Freezing one spin at a time: a lower bound for a C₁₄H₁₂ dication with two hexagons in the Hubbard model

The neutral parent is C₁₄H₁₂, with the SMILES C=C1C=CC2=C(C=CC(=C)C2=C)C1=C. Its 14 carbons, numbered in that order, have one π orbital each, and the 15 bonds are 1–2–…–10, 11–12, 13–14, 2–13, 5–11, 6–13 and 9–11. The Hamiltonian is H = −Σ tᵢⱼhᵢⱼ + U Σ nᵢ↑nᵢ↓, where hᵢⱼ = Σσ (c†ᵢσ cⱼσ + h.c.) hops along a bond. The hopping tᵢⱼ is 1.1 on 1–2, 3–4, 5–6, 7–8, 9–10, 11–12 and 13–14, and 0.9 on the other bonds, with U = 2.

We bound E₀, the lowest energy of this finite lattice model with 12 π electrons, from below using only 14×14 matrices.

Bounds are rounded outwards (lower ones down, upper ones up), unless marked “about”. Gaps and percentages come from the printed numbers.

The Hückel levels are ±2.374, ±1.923, ±1.454, ±1.335, ±1.100, ±0.643 and ±0.311, so 12 free electrons close a shell below a gap of 0.332. Minimizing the one-body part and the interaction separately gives about −17.66. From above, the best determinant found, which breaks spin symmetry with |n↑ − n↓| up to 0.40, gives −12.520 and a matrix-product state of bond dimension 200 gives E₀ ≤ −13.393, a correlation energy of 0.873.

Every multiplet has a state with six electrons of each spin. Write H = H↑ + H↓, where H↑ has the up spins' one-body terms and half of the interaction. The down electrons don't move in H↑ (a Falicov–Kimball model), so its minimum is found by freezing them on six atoms, raising those by 1, and filling the lowest six levels. H↓ has the same minimum. There are 3,003 patterns, in 1,519 symmetry classes, and all were bounded in interval arithmetic in 0.1 s. These are the lowest eight and the highest two. A bond is cut if just one of its ends holds a frozen electron.

frozen on | equivalent patterns | bonds cut | moving electrons there | energy ≥
{1, 3, 8, 10, 12, 14} | 1 | 8 | 1.41 | −7.0031
{1, 3, 5, 10, 12, 14} | 2 | 9 | 1.42 | −6.9987
{1, 3, 6, 10, 12, 14} | 2 | 9 | 1.43 | −6.9950
{1, 3, 6, 8, 10, 12} | 2 | 10 | 1.42 | −6.9889
{1, 3, 5, 8, 12, 14} | 2 | 10 | 1.42 | −6.9866
{1, 3, 6, 8, 12, 14} | 2 | 10 | 1.44 | −6.9862
{1, 3, 5, 8, 10, 12} | 2 | 10 | 1.43 | −6.9844
{1, 5, 6, 10, 12, 14} | 1 | 8 | 1.47 | −6.9738
{2, 3, 4, 11, 12, 13} | 2 | 6 | 2.05 | −6.4351
{2, 3, 4, 5, 11, 12} | 2 | 4 | 2.14 | −6.4310

With {1, 3, 8, 10, 12, 14} frozen, the filled levels are −2.251, −1.658, −1.182, −1.116, −0.669 and −0.126, and the next is 0.297. Before rounding, the filled levels add up to the table's first energy, so E₀ ≥ 2×(−7.0031) = −14.0062. That closes 86% of the distance from −17.66 to the upper bound and leaves 70% of the correlation energy.

Nothing yet makes the frozen and the moving electrons share one density, as the two spins do at Sᶻ = 0 in any multiplet. Adding Σ wᵢ(nᵢ↑ − nᵢ↓) to H↑ and subtracting it from H↓ leaves H unchanged, and keeps the halves mirror images. A moving electron now pays wᵢ and a frozen one −wᵢ. The table gives mean densities per spin and atom for the pattern above, each rounded on its own, and tuned values of w, with w₁ = 0.

equivalent atoms | frozen | moving | trial state | w
1, 10 | 1 | 0.22 | 0.41 | 0
2, 9 | 0 | 0.62 | 0.46 | 0.11
3, 8 | 1 | 0.28 | 0.42 | 0.08
4, 7 | 0 | 0.62 | 0.45 | 0.09
5, 6 | 0 | 0.46 | 0.41 | 0.07
11, 13 | 0 | 0.60 | 0.46 | 0.11
12, 14 | 1 | 0.21 | 0.41 | 0.02

lowest patterns now | bonds cut | filled levels' sum ≥ | Σw over the pattern | energy ≥
{3, 5, 6, 8, 9, 12} | 10 | −6.4072 | 0.43 | −6.8372
{3, 5, 6, 8, 12, 14} | 10 | −6.4968 | 0.34 | −6.8368
{1, 3, 4, 6, 8, 11} | 11 | −6.4039 | 0.43 | −6.8339
{2, 3, 5, 6, 8, 12} | 10 | −6.4035 | 0.43 | −6.8335
{2, 7, 9, 10, 12, 13} | 9 | −6.3914 | 0.44 | −6.8314
{3, 5, 6, 8, 12, 13} | 10 | −6.4014 | 0.43 | −6.8314

So E₀ ≥ 2×(−6.8372) = −13.6744, and the gap shrinks by 54%, to 32% of the correlation energy. For other U and electron numbers N the same steps give:

U | N | a lowest pattern at w = 0 | bonds cut | E₀ ≥ | with tuned w | E₀ ≤ (determinant)
−4 | 12 | {3, 5, 7, 9, 12, 13} | 14 | −33.181 | −33.084 | −30.429
0.5 | 12 | {1, 3, 6, 10, 12, 14} | 9 | −16.577 | −16.455 | −16.356
4 | 12 | {1, 3, 7, 9, 10, 12} | 8 | −11.814 | −11.357 | −8.583
8 | 12 | {4, 8, 10, 11, 12, 14} | 8 | −9.805 | −9.164 | −5.694
16 | 12 | {4, 8, 10, 11, 12, 14} | 8 | −8.373 | −7.853 | −4.515
2 | 10 | {1, 4, 10, 12, 14} | 6 | −14.508 | −13.718 | −12.652
2 | 14 | {1, 3, 5, 7, 9, 12, 13} | 15 | −12.976 | −12.976 | −11.367